One proton and four neutrons in the 0f7/2 shell with an attraction in J = 2 pairs alone: bounds on the lowest I = 15/2, T = 3/2 level

One proton and four neutrons occupy one j = 7/2 orbit, a finite basis of 16 states. In MeV,
H = −n₂,
where n_J counts the pairs of angular momentum J = 0, …, 7 (isospin 1 for even J, 0 for odd). The lowest level thus has as many J = 2 pairs as its quantum numbers permit. Bound E, the lowest of the four levels with total spin I = 15/2 and isospin T = 3/2.

Bounds are rounded outwards (lower ones down, upper ones up). Gaps and percentages come from the printed numbers.

⟨H⟩ depends only on the mean n_J ≥ 0, so minimizing it under any conditions that every state obeys bounds E from below. There are 5·4/2 = 10 pairs, so E ≥ 10·(−1) = −10. Written as a sum over pairs, T² fixes Y = n₀ + n₂ + n₄ + n₆ at T(T + 1)/2 + 3·5·3/8 = 15/2. Likewise I² fixes X = 2 n₁ + 6 n₂ + 12 n₃ + 20 n₄ + 30 n₅ + 42 n₆ + 56 n₇ at I(I + 1) + 5·3·j(j + 1) = 255/4 + 945/4 = 300. These sum rules give −4.31, at n₂ = 155/36, n₆ = 115/36 and n₇ = 5/2.

The square of the rank-k multipole operator (k = 2, …, 7) can't be negative. Recoupled into pairs, it is G_k = 5 + 2 Σ R_k(J) n_J ≥ 0, with R_k(J) = −8(−1)^J{7/2 7/2 J; 7/2 7/2 k} (a 6j symbol). The isovector one (k ≥ 1) is G′_k = 15 + 2 (Σ_(J even) − 3 Σ_(J odd)) R_k(J) n_J ≥ 0. The SO(5) quasi-spin Casimir gives n₀ = [(5 − v)(17 − v)/4 + t(t + 1) − 15/4]/8 at seniority v and reduced isospin t. State counting allows (v, t) = (3, 3/2), (3, 1/2) and (5, 3/2), with n₀ = 7/8, 1/2 and 0, so n₀ ≤ 7/8.

Of these 14 inequalities the minimum violates one. Each step imposes the violated one that raises the bound most. Bounds come from the unrounded minima.
1. G′₁ = 15 − (126 n₀ − 354 n₁ + 102 n₂ − 234 n₃ + 46 n₄ − 18 n₅ − 42 n₆ + 294 n₇)/63 is −95/63 there. Imposing G′₁ ≥ 0 gives E ≥ −4.15, at n₁ ≈ 0.110, n₂ = 265/64, n₆ = 215/64 and n₇ ≈ 2.39.
Now all 14 hold. The linear program's multipliers give a certificate, in which no term after the first is negative in this sector. Using Σ n_J = 10,
H = −265/64 + (7/6) n₀ + (11/18) n₄ + (7/64) G′₁ − (7/24) (Y − 15/2) + (1/48) (X − 300) ≥ −265/64.
Leaving out one group at a time, the linear program falls to −4.31 without the G′_k, and can spare seniority, the even-rank G_k or the odd-rank G_k.

Trial states in this sector bound E from above. One of greatest G₂, with n_J ≈ 0.48, 0.41, 1.78, 0.12, 1.65, 0.28, 3.59, 1.70, gives E ≤ −1.77. The best I = 15/2, T = 3/2 vector in 12 determinants (5 ms), with n_J ≈ 0.01, 0.10, 2.55, 0.23, 1.28, 0.73, 3.66, 1.44, gives E ≤ −2.54. The best vector's excess of 1.61 MeV over −4.15 comes from the certificate's terms (multiplier times value in the unrounded state), led by (7/64)·7.26 for G′₁ (49%) and (11/18)·1.28 for n₄ (49%).

For O of the form a†a†a† (T1) or a†a†a (T2), the three-body terms of O†O + OO† ≥ 0 cancel, which leaves 37 matrix conditions on the n_J, of size ≤ 8. Step 1 violates eight, above all T2 at rank 7/2 and isospin 1/2. That one implies −24 n₀ + 225 n₁ − 31 n₂ + 149 n₃ + 24 n₄ + 48 n₅ + 28 n₆ − 42 n₇ ≥ 0, where step 1 has −110, and this cut alone gives −3.68. With all 37, a minimum (uncertified) has n_J ≈ 0.00, 0.19, 3.23, 0.06, 0.73, 0.37, 3.54, 1.87.
conditions | E ≥ | gap | time
sum rules | −4.31 | 148% | <1 ms
linear program | −4.15 | 134% | <1 ms
+ T1 | −4.15 | 134% | 20 ms
+ T2 | −3.23 | 58% | 40 ms
Gaps to the upper bound are shares of the 1.20 MeV of binding below −1.34, the mean energy of all T = 3/2 states. So −3.23 ≤ E ≤ −2.54 MeV, with the lower bound from the T2 row, whose own certificate isn't printed.

Adding ⟨H⟩ ≤ −2.54 and extremizing each n_J encloses its mean in the true lowest state.
J | linear program | + T1, T2
0 | 0.00 to 0.88 | 0.00 to 0.55
1 | 0.00 to 0.99 | 0.00 to 0.67
2 | 2.54 to 4.15 | 2.54 to 3.23
3 | 0.00 to 1.16 | 0.00 to 0.71
4 | 0.00 to 2.62 | 0.68 to 2.05
5 | 0.00 to 2.30 | 0.00 to 1.38
6 | 2.34 to 4.96 | 2.91 to 4.05
7 | 0.20 to 2.40 | 1.00 to 2.12
An average state of this isospin has n₂ = 75/56, so the lowest one has at least 1.8 times as many J = 2 pairs.